Testing whether energies add for a quartic single well

A particle on the line has H = −d²/dx² + V with V = 9x⁴ + 4x³ + x²/2 − 9x (ħ²/2m = 1). E₀ is its lowest energy. Let e₁ and e₂ be the corresponding energies with V replaced by V₁ = 9x⁴/2 − 9x and by V₂ = 9x⁴/2 + 4x³ + x²/2. Prove or refute the claim E₀ ≥ e₁ + e₂.

Bounds are rounded outwards (lower ones down, upper ones up). Percentages and bounds on e₁ + e₂ come from the rounded numbers as printed.

Adding the two Hamiltonians counts the kinetic energy twice, so the claim is not automatic. For real W(x), integrating ‖ψ′ + Wψ‖² by parts gives H = A†A + U, with A = d/dx + W and U = V + W′ − W². As A†A ≥ 0, H ≥ inf U, and a number lies under U if the difference can be written with no negative term.

For V₁. Take ψ = φ = e^(−2(x − 2/3)²), so that ψ′/φ = 8/3 − 4x. Averaging over the normalized φ², x is Gaussian with mean 2/3 and variance 1/8, so ⟨x⟩ = 2/3, ⟨x²⟩ = 41/72 and ⟨x⁴⟩ = 2995/5184. Then
  kinetic = ⟨16x² − 64x/3 + 64/9⟩ = 82/9 − 128/9 + 64/9 = 2
  potential = ⟨9x⁴/2 − 9x⟩ = 2995/1152 − 6 = −3917/1152
and e₁ ≤ 2 − 3917/1152 = −1613/1152 < −1.40.

For V₂. Take ψ = φ = e^(−(x + 1/4)²), so that ψ′/φ = −2x − 1/2. Averaging over the normalized φ², x is Gaussian with mean −1/4 and variance 1/4, so ⟨x⟩ = −1/4, ⟨x²⟩ = 5/16, ⟨x³⟩ = −13/64 and ⟨x⁴⟩ = 73/256. Then
  kinetic = ⟨4x² + 2x + 1/4⟩ = 5/4 − 1/2 + 1/4 = 1
  potential = ⟨9x⁴/2 + 4x³ + x²/2⟩ = 657/512 − 13/16 + 5/32 = 321/512
and e₂ ≤ 1 + 321/512 = 833/512 < 1.63.

For V. With W = kx² + bx + a, U = (9 − k²)x⁴ + (4 − 2bk)x³ + (−2ak − b² + 1/2)x² + (−2ab + 2k − 9)x + b − a², and inf U is largest near a = −1.17, b = 2.11 and k = 2.18. For W = 2x² + 11x/5 − 6/5,
  W′ = 4x + 11/5 and W² = 4x⁴ + 44x³/5 + x²/25 − 132x/25 + 36/25
  U = 5x⁴ − 24x³/5 + 23x²/50 + 7x/25 + 19/25
  U − 17/25 = 5x⁴ − 24x³/5 + 23x²/50 + 7x/25 + 2/25 = (x − 3/5)²[5(x + 3/25)² + 137/7750] + (8/775)(x − 43/20)² ≥ 0
so E₀ ≥ 17/25 = 0.68.

So e₁ + e₂ ≤ 0.23 < 0.68 ≤ E₀, and the claim is true here. Numerically (uncertified) e₁ ≈ −1.495, e₂ ≈ 1.552 and E₀ ≈ 0.941, so the sum is off by 21% of the zero-point energy (4.27).